The ground-state spin of Cr₇ as a ring of 7 with second-neighbour bonds

All 7 sites are Cr³⁺ (s = 3/2). H = Σ J Sᵢ·Sⱼ over 14 bonds (model values, cm⁻¹):
J = 16 on 1–2, 1–3, 1–6, 1–7, 2–3, 2–4, 2–7, 3–4, 3–5, 4–5, 4–6, 5–6, 5–7, 6–7
Without diagonalizing, which total spin from 1/2 to 21/2 has the least energy E(S)? M is the total Sᶻ.

Bounds are rounded outwards (lower ones down, upper ones up) unless marked “about”. Differences and the percentage come from the printed bounds.

Lieb–Mattis fails on the loop 1–2–3–1, with its 3 antiferromagnetic bonds. A best collinear state turns 2, 3, 6 down and frustrates 1–7, 2–3, 4–5, 5–7, for an energy −504 + 2×144 = −216 and |M| = 3/2.

S(A) sums the spins on the sites A, and a ⊗ b → c gives the sizes of two spins and of their sum. In a coupled state Sᵢ acts as gᵢS(A) (projection theorem), with g = 1 at first. Joining A to B adds the energy K times the product S(A)·S(B), where K = Σ J gᵢgⱼ over the bonds between them:
  Align S(1,5) to 3: g = 1/2.
  Align S(4,7) to 3: g = 1/2.
  S₂ with S(4,7), 3/2 ⊗ 3 → 3/2: product (3.75 − 3.75 − 12)/2 = −6, K = 2×16×(1/2) = 16, energy −96; g scales by (3.75 − 6)/3.75 = −3/5 and 8/5.
  S(1,5) with S₃, 3 ⊗ 3/2 → 3/2: product (3.75 − 12 − 3.75)/2 = −6, K = 2×16×(1/2) = 16, energy −96; g scales by (12 − 6)/3.75 = 8/5 and −3/5.
  S(1,3,5) with S(2,4,7), 3/2 ⊗ 3/2 → 2: product (6 − 3.75 − 3.75)/2 = −0.75, K = 2×16×(−3/5)×(4/5) + 3×16×(4/5)×(4/5) + 16×(−3/5)×(−3/5) = 21.12, energy −15.84; g scales by 1/2 and 1/2.
  S(1…5,7) with S₆, 2 ⊗ 3/2 → 1/2: product (0.75 − 6 − 3.75)/2 = −4.5, K = 4×16×(2/5) = 25.6, energy −115.2.
So min E ≤ −2×96 − 15.84 − 115.2 = −323.04, with S = 1/2. A matrix-product state certifies E(1/2) ≤ −362.71. Any sector with a lower bound above that is out.

Split H − 92M into solvable pieces, whose minima add up to a lower bound. M′ is a piece's own M:
  8 S₁·S₃ − 16M′ is least at 3/2 ⊗ 3/2 → 1: 8×(−2.75) − 16×1 = −38; likewise S₁·S₆, S₂·S₄, S₂·S₇, S₃·S₅, S₄·S₆ and S₅·S₇
  4 S(1,2,3)² − 20M′ is least at spin 3/2: 4×3.75 − 20×(3/2) = −15; likewise S(1,2,7)², S(1,6,7)², S(2,3,4)², S(3,4,5)², S(4,5,6)² and S(5,6,7)²
Bonds in several pieces get their full J: 2×8 = 16 on 1–2, 1–3 (and bonds equivalent by symmetry). The pieces' fields total 3×20 + 2×16 = 92 on every site. Subtract the squares' s(s+1) terms, 315. The sum is −7×38 − 7×15 − 315 = −686, so at M = S, E(S) ≥ −686 + 92S. That reaches −362.71 at S ≈ 3.51, and excludes S ≥ 9/2.

A moment bound minimizes ⟨H⟩ requiring only ⟨O†O⟩ ≥ 0 for spin polynomials O of a given degree (at degree 3, scalars and vectors on connected sites), and that S² acts as S(S+1) in the moments used. Optimality adds two facts about a sector's lowest state: ⟨[H, Sᵢ·Sⱼ×Sₖ]⟩ = 0, and ⟨[O, [H, O]]⟩ ≥ 0 for O = Σ c Sᵢ·Sⱼ. Certified bounds on E(S) (costs are for S = 1/2), with a dash where one wasn't run:
S | multiplets | degree 1 (3 moments, <0.1 s) ≥ | degree 2 (27, <0.1 s) ≥ | + optimality (27, <0.1 s) ≥ | + degree 3 (154, 0.2 s) ≥ | trial ≤
1/2 | 210 | −466.52 | −369.67 | −368.26 | −362.90 | −362.71
3/2 | 364 | −445.10 | −348.37 | −347.19 | −341.30 | −339.39
5/2 | 426 | −409.40 | −312.43 | – | – | –
7/2 | 400 | −359.43 | −261.80 | – | – | –
The spins not listed are already excluded.

Degree 1 removes S = 7/2; degree 2 removes S = 3/2 and 5/2. E(1/2) is enclosed to 0.19 cm⁻¹ (0.052% of 362.71). So the ground state has S = 1/2, and not the collinear 3/2. The lowest level of another spin lies between −341.3 + 362.71 = 21.41 and −339.39 + 362.9 = 23.51 cm⁻¹ higher. In H − hM, no higher spin crosses before h = 21.41 cm⁻¹, about 23 T at g = 2 (0.9337 cm⁻¹ per tesla).

Uncertified, symmetrized ⟨Sᵢ·Sⱼ⟩ at S = 1/2 in the last relaxation (trial state in brackets), for one bond of each symmetry class: −0.66 (−0.66) on 1–2, −2.58 (−2.57) on 1–3.